Handy–Bessis bounds for a symmetric top in the potential −cos θ + 5 cos²θ, with M = 2 and K = −1

A symmetric top, whose axis is at an angle θ to a field, has H = J² + V with V = −cos θ + 5 cos²θ. Energies are in units of the rotational constant B, and leave out the constant (A − B)K². The angular momentum is M = 2 about the field and K = −1 about the axis, and J is not truncated. Bound the lowest level of this sector, E₀.

Bounds, including derived ones, are rounded outwards (lower ones down, upper ones up). Widths and widening factors come from the printed numbers.

Let z = cos θ, with a prime for d/dz. The lowest state has no node, so μₜ = ∫zᵗ Gψ dz, with G = (1 − z)^(3/2) (1 + z)^(1/2), are the moments of a positive measure. For a test function Gh, (H − E)Gh = GR with
  R = (z² − 1)h″ + (6z + 2)h′ + (5z² − z + 6 − E)h.
At E = E₀, ∫GRψ dz = 0. Taking h = zᵗ gives
  5μₜ₊₂ − μₜ₊₁ + [(t + 2)(t + 3) − E]μₜ + 2tμₜ₋₁ − t(t − 1)μₜ₋₂ = 0
With μ₀ = 1, in terms of E and μ₁,
  μ₂ = −1.2 + 0.2E + 0.2μ₁
  μ₃ = −0.64 + 0.04E − 2.36μ₁ + 0.2Eμ₁
  μ₄ = 5.072 − 1.032E + 0.04E² − 2.072μ₁ + 0.08Eμ₁
  μ₅ = (3934 − 509E + 10E² + 9191μ₁ − 1035Eμ₁ + 25E²μ₁)/625
  μ₆ = (−135006 + 31051E − 1685E² + 25E³ + 76881μ₁ − 5430Eμ₁ + 75E²μ₁)/3125

Their Hankel matrix must be positive, also when weighted by 1 − z². For instance,
  μ₂ − μ₁² = −1.2 + 0.2E + 0.2μ₁ − μ₁² ≥ 0
  μ₂μ₄ − μ₃² = −6.496 + 2.304E − 0.256E² + 0.008E³ + 0.48μ₁ − 0.272Eμ₁ + 0.008E²μ₁ − 5.984μ₁² + 0.96Eμ₁² − 0.04E²μ₁² ≥ 0
Where that fails, some h has R > 0, which the integral above forbids at E₀. At E = 6.9,
  h = −z² + 20z + 40
  h′ = −2z + 20
  h″ = −2
  R = −5z⁴ + 101z³ + 166.9z² + 58z + 6
R is positive for −1 < z < 1, with minimum 0.23 at z ≈ −0.217. As h > 0 too, the local energy E + R/h exceeds E, and E₀ > 6.9 (Barta).
At E = 7.246,
  h = z⁴ − 3z³ − 10z² + 12.6z + 36.17
  h′ = 4z³ − 9z² − 20z + 12.6
  h″ = 12z² − 18z − 20
  R = 5z⁶ − 16z⁵ − 12.246z⁴ + 12.738z³ + 10.71z² + 1.7304z + 0.13218
R is positive for −1 < z < 1, with minimum 0.052 at z ≈ −0.101. Also h > 0, so E₀ > 7.246.
At E = 7.7,
  h = z² − z − 3
  h′ = 2z − 1
  h″ = 2
  R = 5z⁴ − 6z³ − 1.7z² + 2.7z + 1.1
R is positive for −1 < z < 1, with minimum 0.26 at z ≈ −0.395. Here h < 0, so the local energy E + R/h is below E, and E₀ < 7.7.
At E = 7.28,
  h = −z⁴ + 10z³ + 28z² − 31z − 92.6
  h′ = −4z³ + 30z² + 56z − 31
  h″ = −12z² + 60z + 56
  R = −5z⁶ + 51z⁵ + 95.28z⁴ + 36.2z³ − 3.84z² − 1.72z + 0.528
R is positive for −1 < z < 1, with minimum 0.15 at z ≈ −0.450. Here h < 0, so the local energy E + R/h is below E, and E₀ < 7.28.
The table has the best bounds found as more moments are used, each with an exactly checked h. Diagonalization guides the search for E. The interval's width is relative to the first excitation energy in this sector, E₁ − E₀ ≈ 6.62.

moments up to | matrix size | E₀ | width | seconds
z² | 2 | [5.9, 12.1] | 0.94 | 0.04
z⁴ | 3 | [6.98, 7.57] | 0.089 | 0.04
z⁶ | 4 | [7.251, 7.274] | 0.0035 | 0.04
z⁸ | 5 | [7.26321, 7.26367] | 6.9×10⁻⁵ | 0.05
z¹⁰ | 6 | [7.2634164, 7.2634222] | 8.8×10⁻⁷ | 0.06
z¹² | 7 | [7.26341956, 7.26341962] | 9.1×10⁻⁹ | 0.06

With moments up to z⁴: leaving out the matrix weighted by 1 − z² widens the interval to [6.6, 7.57], by a factor of 1.6.

E₀ is concave in the coefficient of z in V, with slope ⟨z⟩. The same method gives E₀ ≥ 7.3234217 at −1.3 and E₀ ≥ 7.2000252 at −0.7. The chords to E₀ ≤ 7.26341962 at −1 put ⟨z⟩ in [−0.212, −0.200], and diagonalization gives −0.206.

Perturbation theory about the free top multiplies its lowest state by 1 + h₁ + h₂ + …, with
  h₁ = (17z − 15z²)/42
  h₂ = (−5017z + 6087z² − 8575z³ + 3675z⁴)/74088
Its partial sums, of the terms as rounded, compare with the best bounds on E₀ as follows.

order | energy term | sum | (sum − nearer bound)/(E₁ − E₀)
0 and 1 | 158/21 ≈ 7.523810 | 7.523810 | 0.039
2 | −2776/9261 ≈ −0.299752 | 7.224058 | −0.0059
3 | ≈ 0.036974 | 7.261032 | −3.6×10⁻⁴
4 | ≈ 0.005074 | 7.266106 | 4.1×10⁻⁴
5 | ≈ −0.002962 | 7.263144 | −4.2×10⁻⁵
6 | ≈ 0.000086 | 7.263230 | −2.9×10⁻⁵

Let E* be the lowest level for M = 3. With test functions (1 − z)² (1 + z) h,
  R = (z² − 1)h″ + (8z + 2)h′ + (5z² − z + 12 − E)h
  5μₜ₊₂ − μₜ₊₁ + [(t + 3)(t + 4) − E]μₜ + 2tμₜ₋₁ − t(t − 1)μₜ₋₂ = 0
  μ₂ = −2.4 + 0.2E + 0.2μ₁
  μ₃ = −0.88 + 0.04E − 3.96μ₁ + 0.2Eμ₁
  μ₄ = 14.624 − 1.672E + 0.04E² − 2.792μ₁ + 0.08Eμ₁
At E = 12.7,
  h = −z² + 3z + 10
  h′ = −2z + 3
  h″ = −2
  R = −5z⁴ + 16z³ + 29.7z² + 7.9z + 1
R is positive for −1 < z < 1, with minimum 0.43 at z ≈ −0.153. Also h > 0, so E* > 12.7.
At E = 13.2,
  h = z² − 0.8z − 4
  h′ = 2z − 0.8
  h″ = 2
  R = 5z⁴ − 5z³ − 2.4z² + 2.56z + 1.2
R is positive for −1 < z < 1, with minimum 0.22 at z ≈ −0.443. Here h < 0, so the local energy E + R/h is below E, and E* < 13.2.
Moments up to z¹² put E* in [12.95860587, 12.95860589], and E* − E₀ in [5.69518625, 5.69518633].